Three spinless fermions in a row of four wells, in one dimension

Three spinless fermions (ħ = m = 1) move in the continuum on the whole line, in the potential v(x) = −6/cosh²(x + 3) − 6/cosh²(x + 1) − 6/cosh²(x − 1) − 6/cosh²(x − 3). They have the softened dipolar repulsion w(r) = 1/(r² + 1)^(3/2). E is the lowest level, and E′ the second level.

Bounds, including those on v and orbital energies, are rounded outwards (lower ones down, upper ones up). Gaps come from the printed numbers.

Cutting the line at ±7 with Neumann conditions can only lower E, and v ≥ −0.009 outside. With one, two or three particles out there, their repulsion dropped and the rest bounded as below, the energy is at least −11.547 − 0.009 = −11.556, −5.962 − 2 × 0.009 = −5.980 or −3 × 0.009 = −0.027. So a lower bound for |x| < 7 holds on the whole line, up to −11.556.

Inside the cuts, orbitals 1 to 6 have energies of at least −5.962, −5.671, −5.194, −4.991, −3.876, −3.126. Dropping w gives E ≥ −5.962 − 5.671 − 5.194 = −16.827.

A preliminary trial state gives E ≤ −16.55. Bazley's inequality w ≥ P[P(w + c)⁻¹P]⁻¹P − c holds for any projection P and shift c > 0. If P keeps the orbital products with energy under the cutoff −16.55 + 3c, all others stay at or above −16.55, and a finite matrix gives the bound. Projected singly, the pairs in the orbitals (1,2,3), even or odd under exchange, would trade means for harmonic means:
pair | number | ⟨w⟩ | 1/⟨1/(w + 0.1)⟩ − 0.1
(1,2) odd | 1 | 0.298 − 0.204 ≈ 0.094 | 0.060
(1,3) odd | 1 | 0.162 − 0.070 ≈ 0.092 | 0.056
(2,3) odd | 1 | 0.201 − 0.098 ≈ 0.103 | 0.050
First order is about −16.827 + 0.094 + 0.092 + 0.103 ≈ −16.538. The cutoff −16.25 keeps two states and gives −16.635. The best trial state's main configurations in the first eight orbitals have these uncertified weights.
orbitals | energy | in that matrix's lowest state | in the best trial state
(1,2,3) | −5.962 − 5.671 − 5.194 = −16.827 | 1.0000 | 0.9799
(1,3,4) | −5.962 − 5.194 − 4.991 = −16.147 | left out | 0.0160
(1,2,5) | −5.962 − 5.671 − 3.876 = −15.509 | left out | 0.0022
(1,4,5) | −5.962 − 4.991 − 3.876 = −14.829 | left out | 0.0009
(3,4,5) | −5.194 − 4.991 − 3.876 = −14.061 | left out | 0.0004
(2,4,6) | −5.671 − 4.991 − 3.126 = −13.788 | left out | 0.0003
all others | – | under 0.0005 | 0.0003

Rayleigh–Ritz with walls at ±7 gives upper bounds, and gaps are relative to w's effect, 0.270.
c | cutoff | Neumann states | lower | upper | gap | time
0.1 | −16.25 | 2 | −16.635 | −16.536 | 37% | 30 ms
0.5 | −15.05 | 5 | −16.582 | −16.551 | 11% | 30 ms
1 | −13.55 | 16 | −16.5623 | −16.5554 | 2.6% | 30 ms
2 | −10.55 | 64 | −16.5581 | −16.5566 | 0.56% | 30 ms
3 | −7.55 | 168 | −16.55732 | −16.55693 | 0.14% | 50 ms
7 | 4.45 | 1208 | −16.557044 | −16.557031 | 0.0048% | 0.65 s
So −16.557044 ≤ E ≤ −16.557031. Removing particles in turn leaves two particles in [−11.54644, −11.54643], costing 5.010591 to 5.010614, then one particle in [−5.96163, −5.96162], costing 5.58480 to 5.58482.

The same method encloses the other states.
state | bound without w (inside the cuts) | main orbitals and weight | lower | upper | minus E
second level | −16.624 | (1,2,4), 99% | −16.325097 | −16.325084 | [0.231934, 0.231960]
third level | −16.147 | (1,3,4), 98% | −15.899580 | −15.899568 | [0.657451, 0.657476]

Other repulsions give:
w | E | E′ − E
0.1/(r² + 1)^(3/2) | [−16.79671, −16.79670] | [0.20531, 0.20533]
0.25/(r² + 1)^(3/2) | [−16.75448, −16.75447] | [0.20900, 0.20903]
0.5/(r² + 1)^(3/2) | [−16.68622, −16.68619] | [0.21585, 0.21591]
1.5/(r² + 1)^(3/2) | [−16.43682, −16.43674] | [0.25059, 0.25076]